Proving the ground-state spin of a seven-site cluster with 10 bonds as the repulsion varies

The seven sites have one orbital each, and the 10 bonds are 1–2–3–4–5–6, 1–7, 3–5, 3–6, 3–7 and 4–6. The Hamiltonian is H = −t Σ hᵢⱼ + U Σ nᵢ↑nᵢ↓, where hᵢⱼ = Σσ (c†ᵢσ cⱼσ + h.c.) hops along a bond. Here t = −1, so energies are in units of |t|.

E(S) is the finite model's lowest energy with five electrons and total spin S. Which spin is lowest at each point of 0.5 ≤ U ≤ 2?

Lower bounds are rounded down, intervals where the spin is proved are rounded inwards, and those that contain a crossing outwards. Percentages come from the printed intervals.

The one-electron levels are −2.223, −1 (twice), −0.543, 0, 1.543 and 3.223, so five free electrons leave an open shell, with three in the two orbitals at −1. Values on a grid prove nothing in between, but each E is a minimum of functions linear in U, and so is concave. It therefore lies above the chord through any two lower bounds, between their points, and below the straight line ⟨H(U)⟩ of any one trial state, whose slope is that state's number of doubly occupied sites. The lower bounds below come from verified Cholesky factorizations (the numbers of multiplets are 490 for S = 1/2 and 224 for S = 3/2; 0.3 s in all), and the lines from the lowest state at each point, rounded upwards.

U | E(1/2) ≥ | line above E(1/2) | E(3/2) ≥ | line above E(3/2) | other spins ≥
0.5 | −6.9928 | −7.41 + 0.8345U | −6.7536 | −6.975 + 0.4429U | −4.7655
1.2 | −6.4811 | −7.2377 + 0.6307U | −6.4684 | −6.9159 + 0.373U | −4.7655
1.26 | −6.4437 | −7.2182 + 0.6148U | −6.4462 | −6.9088 + 0.3673U | −4.7655
2 | −6.0519 | −6.9626 + 0.4554U | −6.1994 | −6.8024 + 0.3016U | −4.7655

The lines above E(3/2) from U = 1.26 and 2 meet at U ≈ 1.6195, at a height of −6.3140. The nearest rival chord, under E(1/2), is at −6.2534 there and clears both ends too, so S = 3/2 on that whole interval. Between U = 1.2 and 1.26, the chord under E(3/2) minus the line −7.2377 + 0.6307U above E(1/2) goes from 0.01246 to −0.003182, which gives S = 1/2 from 1.2 up to 1.247. Between U = 1.26 and 1.2, the chord under E(1/2) minus the line −6.9088 + 0.3673U above E(3/2) goes from 0.002302 to −0.01306, which gives S = 3/2 from 1.26 down to 1.2511. The points were chosen one at a time, each near the middle of a long stretch that was still open. Using every interval's chords and the lines from its two ends, they decide this much:

point added | proved | share of the range left open
0.5 and 2 | S = 1/2 on (0.5, 1.01); S = 3/2 on (1.55, 2) | 36%
1.2 | S = 1/2 on (0.5, 1.24); S = 3/2 on (1.28, 2) | 2.7%
1.26 | S = 1/2 on (0.5, 1.2491); S = 3/2 on (1.2511, 2) | 0.13%

The doublet and the quartet cross somewhere in 1.2491 ≤ U ≤ 1.2511. At U = 1.26 their lines' slopes are 0.6148 and 0.3673, so raising U favours the quartet.